Temple's bound for an excited level of H₇⁶⁺ as a piece of the square lattice

Nuclei 1–7, each of charge 1, are fixed in the xy plane at (0,2), (1,2), (2,0), (2,1), (2,2), (3,2) and (4,2), in units of 2. An electron in ℝ³, at distances r₁, …, r₇ from them, has H = −½Δ − 1/r₁ − … − 1/r₇ in atomic units. We enclose the lowest level E that transforms like x under C₂v, about the centroid, from a trial function's mean ⟨H⟩ and variance σ².

Bounds are rounded outwards (lower ones down, upper ones up), and gaps come from the printed numbers. Each basis's ⟨H⟩ and Eckart's numerator are rounded up, and ρ and Eckart's denominator down.

The point group C₂v makes the sites within {1,7} and {2,6} equivalent. The distances, which the sums use unrounded, are
site | to 1 | to 2 | to 3 | to 4 | to 5 | to 6 | to 7 | others' charge/distance, summed
1 | 0 | 2 | 5.66 | 4.47 | 4 | 6 | 8 | 1.44
2 | 2 | 0 | 4.47 | 2.83 | 2 | 4 | 6 | 1.99
3 | 5.66 | 4.47 | 0 | 2 | 4 | 4.47 | 5.66 | 1.55
4 | 4.47 | 2.83 | 2 | 0 | 2 | 2.83 | 4.47 | 2.15
5 | 4 | 2 | 4 | 2 | 0 | 2 | 4 | 2.25

All trial functions below have E's symmetry. If ρ is at most the next level of that symmetry, then ⟨(H−E)(H−ρ)⟩ ≥ 0, so E ≥ ⟨H⟩ − σ²/(ρ − ⟨H⟩) once ⟨H⟩ < ρ. Birman–Schwinger with N Sturmian shells on each of the 7 sites and a bounded tail certifies these floors under the first three such levels:
N | lowest | second | third | time
2 | −4.55 | −4.48 | −3.32 | 30 ms
4 | −2.83 | −2.52 | −1.96 | 30 ms
6 | −2.52 | −2.02 | −1.74 | 80 ms
8 | −2.46 | −1.88 | −1.70 | 0.2 s
12 | −2.433 | −1.825 | −1.682 | 4.0 s
So take ρ = −1.83.

As a first trial function u, add up
−e^(−0.15rᵢ²) + 3e^(−0.8rᵢ²) + 2e^(−5rᵢ²) for i = 1, and its negative for i = 7;
3e^(−0.15rᵢ²) + 10e^(−0.8rᵢ²) + 4e^(−5rᵢ²) for i = 2, and its negative for i = 6.
With T = −½Δ and V = T − H, normalized u has ⟨T⟩ = 0.829, ⟨V⟩ = 3.203, ‖Tu‖² = 1.798, 2⟨Tu,Vu⟩ = 7.426 and ⟨V²⟩ = 11.678. So ⟨H⟩ is in [−2.375, −2.374] and σ² = ‖Hu‖² − ⟨H⟩² ≈ 1.798 − 7.426 + 11.678 − 5.636, from unrounded integrals, is at most 0.416, which gives E ≥ −2.375 − 0.416/0.544 ≥ −3.14.

Now give each site Gaussians with exponents 0.015×2.5ʲ, j = 0–32 for s, 0–16 for p, 0–7 for d and 2–5 for f, and keep their combinations of that symmetry; the interval integrals take 39 s. Temple uses the Ritz vector, and Lehmann's bound is Temple's maximized over the basis, which grows in j or in angular momentum, whichever gives the smaller σ². The split is the percentage of σ² within 0.1 of a site, from 0.1 to 1, and beyond 1 (uncertified).
basis | size | ⟨H⟩ | σ² ≤ | split | Temple | Lehmann | its gap/(−E)
s, j≤4 | 10 | −2.359 | 0.481 | 38/52/10 | −3.27 | −3.11 | 31%
s, j≤7 | 16 | −2.397 | 0.278 | 76/17/7 | −2.89 | −2.80 | 17%
s, j≤11 | 24 | −2.398 | 0.0865 | 54/22/24 | −2.56 | −2.54 | 5.9%
s, j≤16 | 34 | −2.3989 | 0.0453 | 12/42/46 | −2.479 | −2.465 | 2.7%
sp, j≤16 | 153 | −2.4243 | 0.00856 | 53/18/29 | −2.439 | −2.437 | 0.52%
spd, j≤16 | 225 | −2.42530 | 0.00455 | 97/1/2 | −2.4330 | −2.4328 | 0.31%
spd, j≤21 | 235 | −2.425306 | 0.000594 | 75/10/15 | −2.42631 | −2.42627 | 0.040%
spd, j≤26 | 245 | −2.425306 | 0.000197 | 25/29/46 | −2.42564 | −2.42560 | 0.012%
spdf, j≤26 | 301 | −2.4253244 | 6.63×10⁻⁵ | 72/13/15 | −2.425436 | −2.425423 | 0.0041%
spdf, j≤32 | 313 | −2.4253244 | 2.39×10⁻⁵ | 23/36/41 | −2.425365 | −2.425353 | 0.0012%
In the last row Temple's bound is 2.39×10⁻⁵/0.595 ≈ 4.0×10⁻⁵ under ⟨H⟩, and beats the Sturmian floor −2.433.

Raising the top exponent from 34925 to 3.4×10⁶ divides σ² by 7.7 and lifts Temple's bound by 0.0067, while the unrounded ⟨H⟩ moves by 5×10⁻⁹. A missing cusp costs variance in proportion to (charge × ψ)² at the site. The best ψ has |ψ| = 0.14 at {1,7}, |ψ| = 0.46 at {2,6}, |ψ| < 0.0001 at {3}, |ψ| < 0.0001 at {4} and |ψ| < 0.0001 at {5}, which, counting every site, predicts shares of 8%, 92%, <1%, <1% and <1%; within 0.1 of the sites, the row spd, j≤16 has 8%, 92%, <1%, <1% and <1%.

Leaving out some of the 313 functions moves the two unrounded bounds as follows:
left out | ⟨H⟩ rises by | Lehmann falls by
j>11 | 4.4×10⁻⁶ | 0.064
exponents up to 0.0375 | 6.1×10⁻⁸ | 1.3×10⁻⁷
p | 0.00087 | 0.0079
d | 0.00045 | 0.0016
f | 1.8×10⁻⁵ | 0.00017
those on {1,7} | 0.0037 | 0.0034
those on {2,6} | 0.045 | 0.27
those on {3} | 1.3×10⁻⁶ | 1.2×10⁻⁵
those on {4} | 0.00024 | 0.0012
those on {5} | 0.00029 | 0.0037

The second level's floor from N = 4, −2.52, is under E itself and can't serve as ρ. With ρ = −2.02 from N = 6, Temple's last gap would be 5.9×10⁻⁵ in place of 4.0×10⁻⁵. Lehmann's method with two levels under ρ = −1.69 gives E ≥ −2.425348. Its floor for the second level of this symmetry, with the second Ritz value, puts that level in [−1.81009, −1.80997], which is [0.61523, 0.61538] above E. By Eckart's inequality, at most (⟨H⟩ − E)/(ρ − E) ≤ 2.4×10⁻⁵/0.595 ≤ 4.1×10⁻⁵ of the last Ritz vector's squared norm lies outside the true state. Altogether −2.425348 ≤ E ≤ −2.4253244.